Bounds on the magnetization curve of the spin-1/2 Heisenberg antiferromagnet on the pendant-spin maple-leaf lattice, J = (1/3, 1, 1, 3/4)

Spins 1/2 sit on the infinite maple-leaf lattice with one extra site hanging from every site. Its 2D cell has twelve sites (A1 to A6, B1 to B6), and A6(0,−1) is A6 shifted by (0,−1) cells. Each cell's 21 bonds form four symmetry classes:
class 1, J₁ = 1/3: A1–A2, A1–A5, A2–A5, A3–A4, A3–A6, A4–A6 (making triangles)
class 2, J₂ = 1: A1–A6(0,−1), A2–A3, A4–A5(−1,0) (making dimers)
class 3, J₃ = 1: A1–A3(0,−1), A1–A4(1,0), A2–A4, A2–A6(0,−1), A3–A5, A5–A6(1,0) (making hexagons)
class 4, J₄ = 3/4: A1–B1, A2–B4, A3–B5, A4–B3, A5–B6, A6–B2 (to the pendant sites, making dimers)
H = Σ J Sᵢ·Sⱼ − h Σ Sᶻᵢ counts each bond once, with ħ = 1. Bound the ground-state energy per site e at every h ≥ 0, and the field h* at which all spins become polarized.

Decimal bounds and ranges are rounded outwards (lower ends down, upper ends up). Gaps and the trial energy's size come from the rounded bounds.

Let c₁, c₂, c₃, c₄ be the mean of ⟨S·S⟩ over each class, and m that of ⟨Sᶻ⟩, which by site letter is m = (1/2)m(A) + (1/2)m(B). Then e = (1/6)c₁ + (1/4)c₂ + (1/2)c₃ + (3/8)c₄ − hm. A piece with total spin T has Tᶻ ≤ T, so any rising line under its levels, plotted against T, is an operator inequality in Tᶻ. Averaged over the piece's symmetry copies, it holds for these means in any state. S₁, S₂, … are a piece's spins as listed, and a sum of spins shares its letter with its quantum number.

The bond A1–A2 has levels −3/4, 1/4 at T = 0, 1, so c₁ ≥ max[−3/4, 2m(A) − 3/4].
The bond A1–A6(0,−1) likewise gives c₂ ≥ max[−3/4, 2m(A) − 3/4].
The bond A1–A3(0,−1) likewise gives c₃ ≥ max[−3/4, 2m(A) − 3/4].
The bond A1–B1 likewise gives c₄ ≥ max[−3/4, m(A) + m(B) − 3/4].
(a) On the triangle {A1, A2, A6(0,−1)}, T = S₁+S₂+S₃ gives S₁·S₂ + S₁·S₃ + S₂·S₃ = (1/2)T(T+1) − 9/8. Its lowest level for each T is −3/4, 3/4 at T = 1/2, 3/2, and Tᶻ averages to 3m(A). So
  c₁ + c₂ + c₃ ≥ max[−3/4, (9/2)m(A) − 3/2].
(b) On the 5-site piece {A1, B1, A4(1,0), A3(0,−1), A6(0,−1)}, K = S₄+S₅, L = S₂+S₃+K and T = S₁+L give 2S₁·L + S₄·S₅ = T(T+1) − L(L+1) + (1/2)K(K+1) − 3/2. Its lowest level for each T is −11/4, −11/4, 9/4 at T = 1/2, 3/2, 5/2, and Tᶻ averages to 4m(A) + m(B). So
  c₁ + 2c₂ + 4c₃ + 2c₄ ≥ max[−11/4, 20m(A) + 5m(B) − 41/4].

Minimizing e under these, with c₁ ≤ 1/4, c₂ ≤ 1/4, c₃ ≤ 1/4, c₄ ≤ 1/4, |m(A)| ≤ 1/2 and |m(B)| ≤ 1/2, gives a broken line:
h | optimal c₁, c₂, c₃, c₄ | optimal m(A), m(B) | e ≥
0 to 11/36 | −3/4, 1/4, −1/4, −3/4 | 0, 0 | −15/32
11/36 to 3/4 | −3/8, 1/4, −5/8, −3/16 | 1/16, 1/2 | −49/128 − (9/32)h
3/4 to 29/12 | 3/20, −9/20, −9/20, −1/10 | 3/20, 1/2 | −7/20 − (13/40)h
29/12 to 47/12 | 1/12, −5/12, −5/12, −1/12 | 1/6, 1/2 | −95/288 − (1/3)h
above 47/12 | 1/4, 1/4, 1/4, 1/4 | 1/2, 1/2 | 31/96 − (1/2)h
As e is concave in h, and its slope is at least −1/2, only the corners need proof, each by a positive combination of the inequalities:
  h = 0: e = (1/24)c₁ + (1/8)c₄ + (1/8)(c₁ + 2c₂ + 4c₃ + 2c₄) ≥ −1/32 − 3/32 − 11/32 = −15/32
  h = 11/36: e = (1/36)(−c₂) + (11/72)(c₄ − m(A) − m(B)) + (1/18)(c₁ + c₂ + c₃) + (1/9)(c₁ + 2c₂ + 4c₃ + 2c₄) ≥ −1/144 − 11/96 − 1/24 − 11/36 = −15/32
  h = 3/4: e = (1/6)(−m(B)) + (1/12)(c₃ − 2m(A)) + (5/24)(c₄ − m(A) − m(B)) + (1/12)(c₁ + c₂ + c₃) + (1/12)(c₁ + 2c₂ + 4c₃ + 2c₄) ≥ −1/12 − 1/16 − 5/32 − 1/16 − 11/48 = −19/32
  h = 29/12: e = (5/6)(−m(B)) + (1/12)(c₂ − 2m(A)) + (1/3)(c₃ − 2m(A)) + (3/8)(c₄ − m(A) − m(B)) + (1/6)(c₁ + c₂ + c₃) ≥ −5/12 − 1/16 − 1/4 − 9/32 − 1/8 = −109/96
  h = 47/12: e = (19/12)(−m(B)) + (1/12)(c₂ − 2m(A)) + (1/3)(c₃ − 2m(A)) + (3/8)(c₄ − m(A) − m(B)) + (1/12)(2c₁ + 2c₂ + 2c₃ − 9m(A)) ≥ −19/24 − 1/16 − 1/4 − 9/32 − 1/4 = −157/96

Trial states give upper bounds. In the cone state the spins have azimuth 0° at A1, 0° at A2, 180° at A3, 180° at A4, 0° at A5, 180° at A6, 180° at B1, 0° at B2, 0° at B3, 180° at B4, 0° at B5, 180° at B6 in every cell, and one polar angle θ. So e ≤ −(23/96) sin²θ + (31/96) cos²θ − (1/2)h cos θ, which is least at cos θ = (4/9)h, up to 1.
State 1 has each class-4 bond at its lowest level with T = Tᶻ = 0: c₁ = 0, c₂ = 0, c₃ = 0, c₄ = −3/4 and m = 0, so e ≤ −9/32.
State 2 has each class-2 bond at its lowest level with T = Tᶻ = 0, and the other spins up: c₁ = 0, c₂ = −3/4, c₃ = 0, c₄ = 0 and m = 1/4, so e ≤ −3/16 − (1/4)h.
State 3 has A1 down and the rest up: c₁ = 1/12, c₂ = 1/12, c₃ = 1/12, c₄ = 1/6 and m = 5/12, so e ≤ 5/36 − (5/12)h.
State 4 has all spins up: c₁ = 1/4, c₂ = 1/4, c₃ = 1/4, c₄ = 1/4 and m = 1/2, so e ≤ 31/96 − (1/2)h.

The pieces are added one at a time below. Gaps are relative to 0.281, the size of the trial energy at h = 0. The last column is what the inequalities allow once e is at most the trial energy, before that is rounded.
h | e ≥ from bonds | with (a) | with (b) | e ≤ | gap | m over its saturated value
0 | −0.969 | −0.678 | −0.469 | −0.281 (state 1) | 67% | ≤ 0.70
1 | −1.032 | −0.740 | −0.675 | −0.437 (state 2) | 85% | ≤ 0.83
2 | −1.282 | −1.006 | −1.000 | −0.694 (state 3) | 109% | 0.26 to 0.99
3 | −1.532 | −1.330 | −1.330 | −1.177 (state 4) | 54% | 0.52 to 1.00

Above h = 47/12 the lower bound equals the polarized state's energy, so h* ≤ 47/12. The cone is lower than that state up to h = 9/4. Small tilts εu, with u = −8, −8, 8, 8, −8, 8, 1, −1, −1, 1, −1, 1 on A1, A2, A3, A4, A5, A6, B1, B2, B3, B4, B5, B6, do better. As Σ(uᵢ − uⱼ)² is 0, 768, 1536 and 486 by class, they change a cell's energy by ε²/2 times hΣSᵢuᵢ² − ΣJSᵢSⱼ(uᵢ − uⱼ)² = 195h − 5337/8, which is negative for h < 1779/520. So 3.421 ≤ h* ≤ 3.917.